The Neumann gap of a polyomino of 20 squares

· · · A · B ·
· C D E F G H
· I J K L · ·
· · · M · · ·
N O P Q R · ·
· S · T · · ·

With ∂ψ/∂n = 0 on the boundary of these 20 unit squares, the continuum −∇² has λ₁ = 0. Bound λ₂. Refine the bounds with high-order elements.

Bounds are rounded outwards (lower ones down, upper ones up). Widths come from the printed bounds.

Let m be the mean of ψ on a square. Over adjacent pairs, Σ(m − m′)² ≤ ∫|∇ψ|², and the variance within the squares is at most ∫|∇ψ|²/π². Adding the variances between and within them gives 1/λ₂ ≤ 1/a + 1/π², where a is the gap of the squares' graph Laplacian.

Dropping CI, DJ and FL leaves a tree. Join every pair of squares by its path. By Cauchy–Schwarz, 20/a is at most the largest total length of the paths through one link.

link | smaller side | sizes | each side's summed distances to it | total length
KM | MNOPQRST | 8, 12 | 18, 25 | 8×12 + 12×18 + 8×25 = 512
MQ | NOPQRST | 7, 13 | 11, 37 | 7×13 + 13×11 + 7×37 = 493
EK | ABCDEFGH | 8, 12 | 13, 30 | 8×12 + 12×13 + 8×30 = 492
PQ | NOPS | 4, 16 | 5, 52 | 4×16 + 16×5 + 4×52 = 352
EF | BFGH | 4, 16 | 5, 46 | 4×16 + 16×5 + 4×46 = 328
OP | NOS | 3, 17 | 2, 68 | 3×17 + 17×2 + 3×68 = 289
FG | BGH | 3, 17 | 2, 62 | 3×17 + 17×2 + 3×62 = 271
DE | CD | 2, 18 | 1, 52 | 2×18 + 18×1 + 2×52 = 158
JK | IJ | 2, 18 | 1, 48 | 2×18 + 18×1 + 2×48 = 150
NO | N | 1, 19 | 0, 86 | 19 + 86 = 105
OS | S | 1, 19 | 0, 86 | 19 + 86 = 105
BG | B | 1, 19 | 0, 80 | 19 + 80 = 99
GH | H | 1, 19 | 0, 80 | 19 + 80 = 99
CD | C | 1, 19 | 0, 70 | 19 + 70 = 89
IJ | I | 1, 19 | 0, 66 | 19 + 66 = 85
QR | R | 1, 19 | 0, 60 | 19 + 60 = 79
QT | T | 1, 19 | 0, 60 | 19 + 60 = 79
AE | A | 1, 19 | 0, 54 | 19 + 54 = 73
KL | L | 1, 19 | 0, 50 | 19 + 50 = 69

So a ≥ 5/128 and λ₂ ≥ 0.0389. The full Laplacian has the diagonal (1, 1, 2, 3, 4, 3, 3, 1, 2, 3, 4, 2, 2, 1, 3, 2, 4, 1, 1, 1). With 0.0696 taken off it, the pivots are 0.930, 0.930, 1.93, 2.41, 2.44, 2.52, 1.46, 0.245, 1.28, 1.17, 1.84, −0.265, 4.16, 0.930, 1.86, 1.39, 2.97, 0.594, 0.104, 0.00074. Only L's is negative, so a > 0.0696 and λ₂ ≥ 0.0691. From above, try a bilinear ψ with these corner values:

  ·   ·   · −10 −10 −13 −13   ·
  ·  −9  −9  −9 −10 −12 −13 −14
  ·  −9  −8  −8  −8 −10 −13 −14
  ·  −9  −8  −3  −3  −8   ·   ·
 23  22  18   9   7  10   ·   ·
 23  22  19  13  11   9   ·   ·
  ·  21  22  12  13   ·   ·   ·

Summed from A to T, ∫|∇ψ|² = (4 + 4 + 4 + 6 + 16 + 48 + 34 + 6 + 6 + 100 + 150 + 156 + 736 + 6 + 76 + 384 + 120 + 40 + 28 + 12)/6 = 968/3, ∫ψ² = (3424 + 5854 + 2758 + 2604 + 2764 + 3624 + 5200 + 6564 + 2604 + 1684 + 1164 + 1968 + 592 + 18228 + 14800 + 8022 + 3660 + 3094 + 15886 + 5406)/36 = 27475/9 and ∫ψ = 1/2. Without its mean, ψ gives λ₂ ≤ 0.106. On triangles of diameter h, Crouzeix–Raviart elements with Liu's correction, and conforming linear ones, give these lower and upper bounds:

h | edges | lower | upper | width/upper | time
1 | 138 | 0.078 | 0.107 | 27% | 7 ms
1/2 | 516 | 0.0847 | 0.0959 | 12% | 20 ms
1/4 | 1992 | 0.0877 | 0.0922 | 4.9% | 40 ms
1/8 | 7824 | 0.0889 | 0.0908 | 2.1% | 0.3 s (also bounding λ₃ to λ₆)

The finest mesh also proves λ₃ ≥ ρ = 0.263. For a normalized trial state u of energy Λ < ρ and a field σ with div σ = −Λu and σ·n = 0 on the walls, let η² = ∫|σ − ∇u|². Lehmann–Goerisch gives 1/λ₂ ≤ 1/Λ + ρη²/(Λ²(ρ − Λ)).

degree | triangles | η² | lower | upper Λ | width/upper | time
2 | 80 | 0.0036 | 0.0871 | 0.0924 | 5.7% | 20 ms
3 | 392, graded | 4.46×10⁻⁵ | 0.089827 | 0.089895 | 0.076% | 60 ms
4 | 704, graded | 1.22×10⁻⁶ | 0.0898617 | 0.08986365 | 0.0022% | 0.2 s